Temple and Schur bounds for Fe₃Ni as a sulfide-bridged cubane

Sites 1, 2 are Fe³⁺ (s = 5/2); site 3 is Fe²⁺ (s = 2); site 4 is Ni²⁺ (s = 1). H = Σ J Sᵢ·Sⱼ over 6 bonds (model values, cm⁻¹):
J = 450 on 1–2
J = 200 on 1–4, 2–4
J = 110 on 1–3
J = 100 on 3–4
J = 90 on 2–3
Bound E(S), the lowest energy of total spin S, and find the ground state's spin.

Bounds are rounded outwards (lower ones down, upper ones up), and the squared elements w and the terms of Schur's sum are rounded up. Errors and differences come from the printed numbers.

With S(…) summing spins, H is H₀ = 450 S₁·S₂ + 200 S(1,2)·S₄ + 100 S(1,2,4)·S₃ plus V = 10 S₁·S₃ − 10 S₂·S₃. If S(1,2) and S(1,2,4) have spins a and b, H₀ has Kambe's levels ε = 125 a(a+1) + 50 b(b+1) + 50 S(S+1) − 4437.5. Piece by piece,
  10 S₁·S₃ ≥ −10×2×(5/2 + 1) = −70
  −10 S₂·S₃ ≥ −10×(5/2)×2 = −50
So V ≥ −70 − 50 = −120.

By Weyl, a sector's nth level is at least its nth ε − 120; ρ is this bound for n = 2. Its first Kambe state has ⟨H⟩ = η ≥ E, where each bond of V adds J × projection factors × the dot product of the groups it joins. V's squared elements w to other states follow from 6j symbols, and only nonzero ones are listed. Temple gives E ≥ η − Σw/(ρ − η) if η < ρ. The Schur complement gives E ≥ L if L < ρ and Σ w/(ε − 120 − L) ≤ η − L.

S = 1, 9 multiplets: (a, b) = (0, 1) at ε = −4237.5, (1, 1) at −3987.5, (1, 2) at −3787.5, (2, 1) at −3487.5, …
  η = −4237.5 + 0 + 0 = −4237.5, and ρ = −4107.5.
  To (1, 1) at −3987.5: w = (10 + 10)²×105/8 = 5250
  To (1, 2) at −3787.5: w = (10 + 10)²×35/8 = 1750
  Temple: E ≥ −4237.5 − 7000/130 ≥ −4291.4.
  Schur: L = −4273.9 works, as 5250/166.4 + 1750/366.4 ≤ 31.56 + 4.78 = 36.34 ≤ 36.4.

S = 2, 13 multiplets: (a, b) = (0, 1) at ε = −4037.5, (1, 0) at −3887.5, (1, 1) at −3787.5, (1, 2) at −3587.5, …
  η = −4037.5 + 0 + 0 = −4037.5, and ρ = −4007.5.
  To (1, 0) at −3887.5: w = (10 + 10)²×35/6 < 2334
  To (1, 1) at −3787.5: w = (10 + 10)²×35/24 < 583.4
  To (1, 2) at −3587.5: w = (10 + 10)²×245/24 < 4084
  Temple: E ≥ −4037.5 − 7001.4/30 ≥ −4270.9, worse than Weyl's −4157.5.
  Schur: L = −4082.8 works, as 2334/75.3 + 583.4/175.3 + 4084/375.3 ≤ 31 + 3.33 + 10.89 = 45.22 ≤ 45.3.

Diagonalization certifies −4260.8048 ≤ E(1) ≤ −4260.8047. Errors from that upper end, relative to η − E ≈ −4237.5 + 4260.8047 = 23.3047, with Schur and Ritz keeping the lowest Kambe states exactly:
  Weyl: ≥ −4357.5 (415%)
  Temple: ≥ −4291.4 (131%)
  1 state: ≥ −4273.9 (56%), ≤ −4237.5 (100%)
  2 states: ≥ −4262.0 (5.1%), ≤ −4256.9 (17%)
  3 states: ≥ −4260.865 (0.26%), ≤ −4260.43 (1.6%)
  5 states: ≥ −4260.8055 (<0.01%), ≤ −4260.7971 (0.033%)
Second-order perturbation theory, −4237.5 − 5250/250 − 1750/450 ≈ −4262.4, is too low by 6.8% of η − E.

For other spins Weyl gives E(0) ≥ −4007.5 from (1, 2), E(3) ≥ −3857.5 from (0, 1), E(4) ≥ −3007.5 from (1, 2), and no less for the rest. So S = 1 is lowest, by between −4082.8 + 4260.8047 = 178.0047 and −4037.5 + 4260.8048 = 223.3048 cm⁻¹.